Weighted clusters for the spin-1 Heisenberg model on the star lattice with centred dodecagons, J = (1, 0.2, 0.3)

Spins 1 sit on the infinite star lattice with centred dodecagons. Its 2D cell has seven sites (A, B1 to B6), and B5(1,−1) is B5 shifted by (1,−1) cells. Each cell's 21 bonds form three symmetry classes:
class 1, J₁ = 1: B1–B2, B1–B3, B2–B3, B4–B5, B4–B6, B5–B6 (making triangles)
class 2, J₂ = 0.2: B1–B5(1,−1), B2–B4, B3–B6(1,0) (making dimers)
class 3, J₃ = 0.3: A–B1(0,1), A–B1(−1,1), A–B2, A–B2(0,1), A–B3, A–B3(−1,1), A–B4, A–B4(0,1), A–B5, A–B5(1,0), A–B6(1,0), A–B6(0,1) (spokes, making a connected net)
H = Σ J Sᵢ·Sⱼ counts each bond once, with ħ = 1. Bound the ground-state energy per site, e.

Bounds are rounded outwards (lower ones down, upper ones up). Gaps and percentages come from the printed numbers.

Let c₁, c₂, c₃ be the means of ⟨S·S⟩ over each class. Then e = (6/7)c₁ + (3/35)c₂ + (18/35)c₃. Adding angular momenta shows c₂ + 2c₃ ≥ −3 on a triangle (A, B1(0,1), B5(1,0)), c₁ + 2c₃ ≥ −3 on a triangle (B1, B2, A(0,−1)) and 3c₁ ≥ −3 on a triangle (B1, B2, B3). Multiplying by 3/35, 6/35 and 8/35 and summing gives e ≥ −1.4572.

Any state bounds e from above. These repeat a unit along the given cell vectors, perhaps with commuting or disjoint gates on top, so that interval arithmetic can evaluate them on the infinite lattice.
optimized unit | repeated by | e ≤
28 unentangled spins | (2,0) (0,2) | −0.6424
28 spins with 84 commuting gates exp(−iθSᶻSᶻ), one a bond, in local axes | (2,0) (0,2) | −0.8427
two 10-site and one 8-site cluster | (2,0) (0,2) | −0.9386
two 10-site and one 8-site cluster joined by seven 3-site gates | (2,0) (0,2) | −0.9448

For Anderson's cluster bound, spread one cell's total couplings, 6 for c₁, 0.6 for c₂ and 3.6 for c₃, over the matching terms in a cluster, to make an operator W. Averaged over its symmetry copies, ⟨W⟩ = 7e in the ground state, so e ≥ λ/7 for its lowest eigenvalue λ. The weights can be tuned, and other terms added with weights that cancel over equivalent places, since neither changes that average. These are five of 30 clusters tried with tuned weights, each the best trade-off of bound and simplicity in its size range, except IV, picked as a weaker contrast:
I, a class-2 bond with three of its six neighbours: B1, B5(1,−1), A(0,−1), B2, B3
II, B1 with its five neighbours: B1, B5(1,−1), B2, B3, A(0,−1), A(1,−1)
III, B1 with four of its five neighbours and three further sites: B1, B2, B3, A, A(0,−1), A(1,−1), B4, B6(1,0)
IV, a class-2 bond with its six neighbours: B1, B5(1,−1), A(0,−1), A(1,−1), B2, B3, B4(1,−1), B6(1,−1)
V, a class-1 triangle with its six neighbours: B1, B2, B3, A, A(0,−1), A(1,−1), B4, B6(1,0), B5(1,−1)

The table has certified lower bounds on e, with the number of free weights in brackets. The gap is from a row's best bound to the best trial state's energy, relative to that energy's magnitude, 0.9448.
cluster | sites | bonds by class | equal weights | tuned weights | added pair terms | added four-site terms | gap | seconds
I | 5 | 3+1+3 | −1.2828 | −1.1382 (4) | −1.0703 (10) | −1.0689 (12) | 13% | 0.1
II | 6 | 3+1+6 | −1.1410 | −1.0333 (3) | −1.0326 (6) | −1.0322 (7) | 9.3% | 0.2
III | 8 | 3+2+10 | −1.1740 | −1.0222 (5) | −1.0197 (16) | −1.0173 (59) | 7.7% | 4
IV | 8 | 6+1+8 | −1.1102 | −1.0260 (2) | −1.0222 (4) | −1.0216 (5) | 8.1% | 0.9
V | 9 | 3+3+12 | −1.2348 | −1.0158 (1) | −1.0149 (2) | not run | 7.4% | 3
On V, tuned weights close 76% of the gap from −1.2348 and added pair terms 0.31%.

Number the sites of V from 1 to 9. Each row's terms share its weight evenly.
for | terms | equal weight | mean in a ground state of that W | tuned weight
c₁ | 1–2, 1–3, 2–3 | 6 | −0.993 | 6
c₂ | 1–9, 2–7, 3–8 | 0.6 | −0.056 | 0.6
c₃ | 1–5, 1–6, 2–4, 2–5, 3–4, 3–6 | 1.8 | −0.048 | 3.1
c₃ | 4–7, 4–8, 5–7, 5–9, 6–8, 6–9 | 1.8 | −1.426 | 0.5
Equal weights let c₃ be −1.426 on 4–7 but −0.048 on the equivalent 1–5. Tuning gives these two terms the weights 0.083 and 0.52, and both means become −0.470 in a mixture of the tuned W's lowest states. For total Sᶻ = 0, 1, 2, 3, 4, W's lowest levels are −7.1102, −7.1102, −7.0914, −7.0062, −6.6876, and no other sector goes below the least of them. With these rounded weights, interval Cholesky factorization proves W ≥ −7.1102, so e ≥ −1.0158.

That optimum still tells apart operators that the lattice makes equivalent. Added terms equalize the set below.
added terms | mean beforehand | weight
(S·S)² on 1–5, 1–6, 2–4, 2–5, 3–4, 3–6 | 1.543 | 0.13
(S·S)² on 4–7, 4–8, 5–7, 5–9, 6–8, 6–9 | 1.456 | −0.13
The four earlier weights are now 6, 0.6, 3.18, 0.42. With this rounding, W ≥ −7.1048, so e ≥ −1.0150, a gain of 0.0008. The table's −1.0149 comes from a separate certificate, with the weights tuned to seven decimals.

The best lower bound is the table's entry for V with added pair terms, whose certificate isn't printed. So −1.0149 ≤ e ≤ −0.9448, which is 0.3024 to 0.3725 below the unentangled state's −0.6424.
uncertified mean | optimum of cluster V | best trial state | difference × coefficient in e
c₁ | −0.8653 | −0.9258 | −0.0519
c₂ | −0.3514 | −0.0388 | 0.0268
c₃ | −0.4726 | −0.2878 | 0.0950
The last column adds up to 0.0699, which differs from cluster V's gap of 0.0701 owing to rounding.

Retuning cluster III, without added terms, at other values of J₂ gives these bounds, beside its uncertified means:
J₂ | e ≥ | c₁ | c₂ | c₃
−0.4 | −1.1531 | −0.79 | 0.85 | −0.65
−0.2 | −1.0842 | −0.81 | 0.74 | −0.63
0 | −1.0295 | −0.85 | 0.49 | −0.59
0.4 | −1.0698 | −0.85 | −0.77 | −0.41
0.6 | −1.1440 | −0.82 | −0.96 | −0.38
1 | −1.3463 | −0.75 | −1.35 | −0.24
Used as a trial state at another J₂, the original ground state has energy e + ((3/7)c₂)(J₂ − 0.2), which can't be below that row's bound. Since e ≤ −0.9448, J₂ = 0.6 gives c₂ ≥ (−1.1440 + 0.9448)/(6/35) ≥ −1.162 and J₂ = −0.4 gives c₂ ≤ (−1.1531 + 0.9448)/(−9/35) ≤ 0.811.